Local-energy lower bounds in the ³Pᵉ sector of charges −1, −1, +5/4 with masses 1, 1, 0.5

Particles 1, 2 and 3 have charges −1, −1, +5/4 and masses 1, 1, 0.5, and move in continuous space. The first two are identical, with spin ½. With ħ = 1,
H = p₁²/2 + p₂²/2 + p₃² − 1.25/r₁ − 1.25/r₂ + 1/r₁₂,
where r₁ and r₂ are measured from particle 3 and p₃ = −p₁ − p₂.
The ³Pᵉ sector has L = 1, even parity and antisymmetry in the positions of 1 and 2. It has no s orbitals, so its continuum starts at E∞ = −0.06510416…, the 2p energy of the pair (1, 3), whose reduced mass is 1/3. Bound the bottom E₁ of its spectrum from below without knowing any higher level, with gaps relative to the binding energy B = E∞ − E₁.

Bounds and the final range are rounded outwards (lower ends down, upper ends up). Gaps come from the printed numbers.

Barta's inequality. Every function of the sector with L_z = 1 is A times a function of r₁, r₂, r₁₂, with wⱼ = xⱼ + iyⱼ and A = w₁z₂ − z₁w₂. Take φ = N exp(−S) with N = A, which needn't be normalizable. Writing ψ = φf gives ⟨H⟩ = ∫ |φ|² Σᵢ|∇ᵢf|²/(2mᵢ) + ⟨Hφ/φ⟩, so E₁ is at least the infimum of the local energy Hφ/φ = V + Σᵢ(ΔᵢS − |∇ᵢS|² + 2∇ᵢS·∇ᵢN/N)/(2mᵢ), as the kinetic energy annihilates N. The poles of the potential V cancel if S's slope in each distance is exactly that pair's reduced mass times its attraction, divided by 1 plus the order of N's zero where that pair meets, here (1/3) × 1.25/2 and −0.5 × 1/2. That gives S₀ = (5/24)r₁ + (5/24)r₂ − 0.25r₁₂ and, with θᵢ the angle at particle i,
Hφ/φ = −37/192 + (5/96) cos θ₁ + (5/96) cos θ₂ − (25/288) cos θ₃.
This is least on a straight line, since a stationary triangle would need all three cosines' coefficients to share a strict sign. With particle 1, 2 or 3 in the middle it is −161/576, −161/576 or −1/576, so E₁ ≥ −161/576. Dropping the repulsion and p₃² gives −0.3907, which is worse. From above, 154 Hylleraas terms give E₁ ≤ −0.0751802, which sets the scale B ≈ 0.01008.

Cubic corrections. Take S = S₀ + P/(ℓ² + r₁² + r₂²) with ℓ = 20, where the cubic P leaves those slopes unchanged wherever two particles meet. Hφ/φ is concave in P, so the best P solves a convex problem. Its terms were dropped one at a time, always the one least missed on a sample of triangles. The table admits them in the reverse order, and gives the best bound so far:
term added | E₁ ≥ | gap/B
r₁₂² | −161/576 | 20
(r₁ + r₂)(r₁r₂ − r₁₂²) | −0.206 | 13
(r₁³ + r₂³) | −0.19 | 11
r₁₂³ | −0.186 | 11
[r₁r₂(r₁ + r₂ − r₁₂) + r₁₂(r₁² + r₂²)/2] | −0.1417 | 6.6
(r₁² + r₂²) | −0.1256 | 5.0
With all the terms, ℓ = 7 gives −0.1385, ℓ = 50 gives −0.182 and ℓ = 100 gives −0.225.

Certificates. Clearing denominators turns Hφ/φ − E into a polynomial of degree 11, and its Bernstein coefficients are checked to be nonnegative on boxes of size and shape that cover all triangles, however large. With P's coefficients rounded, which can cost a little,
P = 4.7r₁₂² − 0.079(r₁ + r₂)(r₁r₂ − r₁₂²) proves E₁ ≥ −0.206;
P = 5.69r₁₂² − 0.272(r₁³ + r₂³) − 0.259r₁₂³ − 0.352(r₁ + r₂)(r₁r₂ − r₁₂²) + 0.459[r₁r₂(r₁ + r₂ − r₁₂) + r₁₂(r₁² + r₂²)/2] proves E₁ ≥ −0.1423;
P = 2(r₁² + r₂²) + 4.6r₁₂² − 0.25(r₁³ + r₂³) − 0.22r₁₂³ − 0.32(r₁ + r₂)(r₁r₂ − r₁₂²) + 0.38[r₁r₂(r₁ + r₂ − r₁₂) + r₁₂(r₁² + r₂²)/2] proves E₁ ≥ −0.1269. On a few triangles, the local energy of S₀ compares as follows with that for the last P, whose three parts use the unrounded slopes:
r₁, r₂, r₁₂ | Hφ/φ for S₀ | S's three slopes | V | terms linear in S | quadratic term | Hφ/φ
7, 14, 7 | −0.280 | 0.214, 0.117, −0.0400 | −0.125 | 0.208 | −0.145 | −0.062
7, 14, 21 | −0.002 | 0.263, 0.194, 0.0503 | −0.220 | 0.297 | −0.084 | −0.007
7, 35, 42 | −0.002 | 0.264, 0.0134, 0.0487 | −0.190 | 0.230 | −0.114 | −0.074
14, 21, 28 | −0.090 | 0.176, 0.0675, 0.113 | −0.1131 | 0.0688 | −0.0803 | −0.1246
14, 70, 70 | −0.145 | 0.235, −0.0575, 0.0719 | −0.093 | 0.093 | −0.088 | −0.088
42, 56, 70 | −0.120 | 0.112, −0.0112, 0.0967 | −0.038 | 0.003 | −0.034 | −0.069

What holds the cubic bound down at ℓ = 20. The dual optimum (uncertified) is a distribution over the triangles where Hφ/φ is least, here with r₁ ≤ r₂. Each row merges nearby triangles and shows the heaviest:
weight | r₁, r₂, r₁₂
51% | 15.9, 16.2, 25.2
32% | 6.06, 6.06, ≈ 0 (flat)
11% | infinitely large, as ≈ 0 : 1.00 : 1.00 (flat)
5% | infinitely large, as 1.00 : 1.00 : ≈ 0 (flat)
1% | all others

Higher degrees. Take S = S₀ + P/(ℓ² + r₁² + r₂²)ⁿ, with P of degree 2n + 1 and ℓ from a coarse scan:
n | coefficients | ℓ | E₁ ≥ | gap/B | seconds
1 | 6 | 20 | −0.1256 | 5.0 | 0.5
2 | 23 | 20 | −0.08118 | 0.60 | 2
3 | 55 | 20 | −0.07581 | 0.062 | 10
4 | 106 | 20 | −0.0752678 | 0.0087 | 50
So −0.0752678 ≤ E₁ ≤ −0.0751802. The binding energy lies between 0.0100760 and 0.0101637.